Temple's bound with a proved gap for a 13-site piece of the square lattice in the Hubbard model

The sites, with one orbital each, lie on a square grid:

     1   2   3   4
 5   6       7   8
     9  10  11
    12  13

The 15 nearest-neighbour bonds are 1–2–3–4, 5–6, 7–8, 9–10–11, 12–13, 1–6, 3–7, 4–8, 6–9, 7–11, 9–12 and 10–13. The Hamiltonian is H = −t Σ hᵢⱼ + U Σ nᵢ↑nᵢ↓, where hᵢⱼ = Σσ (c†ᵢσ cⱼσ + h.c.) hops along a bond. Here t = 1 and U = 3, so energies are in units of t.

With five electrons and total spin 1/2, this finite lattice model has 13,013 multiplets, with energies E₀ ≤ E₁ ≤ …. We bound E₀ from both sides, using only products of the Hamiltonian with vectors.

Bounds are rounded outwards: lower ones (including Temple's ρ) down, and upper ones (the mean energies) up. Differences and percentages come from the printed numbers.

Temple's inequality says that a state with mean energy m and variance σ² gives E₀ ≥ m − σ²/(ρ − m), provided that m < ρ ≤ E₁. It follows from ⟨(H − E₀)(H − ρ)⟩ ≥ 0. A Ritz value for E₁ is an upper bound, so it can't serve as ρ. But the repulsion is positive, so no level Eⱼ falls as U grows, and at U = 0 all are known. The one-electron levels are ±2.4530, ±2.1558, ±1.6856, ±0.9025, ±0.8246 and 0 (three times). Listing their occupations from the lowest up, the free doublets begin:

level | occupations | energy
E₀ | 221 | −10.9032
E₁ | 212 | −10.4330
E₂ | 122 | −10.1358
E₃ | 2201 | −10.1201
E₄ | 22001 | −10.0422
E₅–E₆ | 2111 | −9.6499
E₇–E₈ | 21101 | −9.5720

The free E₁ gives ρ = −10.433, but at U = 3 the best trial state has m = −9.9229043, which is above it. So start from E₇ ≥ −9.572 and raise U in steps, with the start and the steps planned from the numerical low spectrum up to the final U. Eⱼ ≥ x means that at most j levels lie below x, so finding i of them in a window under x leaves at most j − i below the window, there and at all larger U. Residuals verify each value to 10⁻⁴ (0.2 s in all, without the planning).

U | known | eigenvalues found below that | conclusion
0.1 | E₇ ≥ −9.572 | −9.5966, −9.6046 | E₅ ≥ −9.605
0.95 | E₅ ≥ −9.605 | −9.6096, −9.6980, −9.7347 | E₂ ≥ −9.735
1.75 | E₂ ≥ −9.735 | −9.7508 | E₁ ≥ −9.751

So ρ = −9.751 is valid at U = 3, whereas such a chain from E₄ or E₅ is estimated to end near −10.09 or −9.80. The trial states are Lanczos vectors grown from the free ground doublet, which has Σ⟨nᵢ↑nᵢ↓⟩ = 0.0117 + 0.0157 + 0.0772 + 0.0289 + 0.0027 + 0.0487 + 0.0722 + 0.0287 + 0.0758 + 0.0659 + 0.0150 + 0.0255 + 0.0270 = 0.4950, and so m ≈ −10.9032 + 3×0.4950. The tridiagonal matrix begins with −9.42, −2.12, −0.23, 2.52, −0.40 on its diagonal and 1.81, 2.89, 5.56, 4.40 beside it. Lehmann's bound is Temple's for the vector of the same Krylov space that makes it highest. Widths are shares of the 0.505 that m gains in all.

Lanczos steps | m ≥ E₀ | σ² | ρ − m | Temple | width | Lehmann | width
0 | −9.418 | 3.28 | −0.333 | no bound | – | no bound | –
1 | −9.8424 | 0.434 | 0.0914 | −14.6 | 942% | −14.3 | 883%
2 | −9.8922 | 0.176 | 0.1412 | −11.14 | 247% | −10.78 | 176%
3 | −9.911 | 0.0424 | 0.160 | −10.18 | 53% | −10.11 | 39%
4 | −9.917 | 0.0210 | 0.166 | −10.05 | 26% | −9.993 | 15%
6 | −9.921 | 0.00430 | 0.170 | −9.947 | 5.1% | −9.934 | 2.6%
8 | −9.9223 | 0.00178 | 0.1713 | −9.933 | 2.1% | −9.9263 | 0.79%
10 | −9.92268 | 0.000678 | 0.17168 | −9.9267 | 0.80% | −9.9241 | 0.28%
12 | −9.92283 | 0.000241 | 0.17183 | −9.9243 | 0.29% | −9.92334 | 0.10%
15 | −9.922891 | 0.000043 | 0.171891 | −9.92315 | 0.051% | −9.922989 | 0.019%
20 | −9.9229043 | 0.0000041 | 0.1719043 | −9.922929 | 0.0049% | −9.922912 | 0.0015%

Taking E₀ ≈ −9.9229043, after three steps the upper bound is off by 0.012 and Temple's by 0.26. The inequality allows the admixed states to sit at ρ, 0.172 above E₀, while their typical excitation energy σ²/(m − E₀) is 0.0424/0.012 ≈ 3.5. The numerical E₁ ≈ −9.455 in place of ρ would narrow Temple's last bracket by a factor of 2.72. Temple's last bound is −9.922929, and Lehmann's best gives −9.922912 ≤ E₀ ≤ −9.9229043. This doublet is nondegenerate, with the next at least 0.1719043 higher.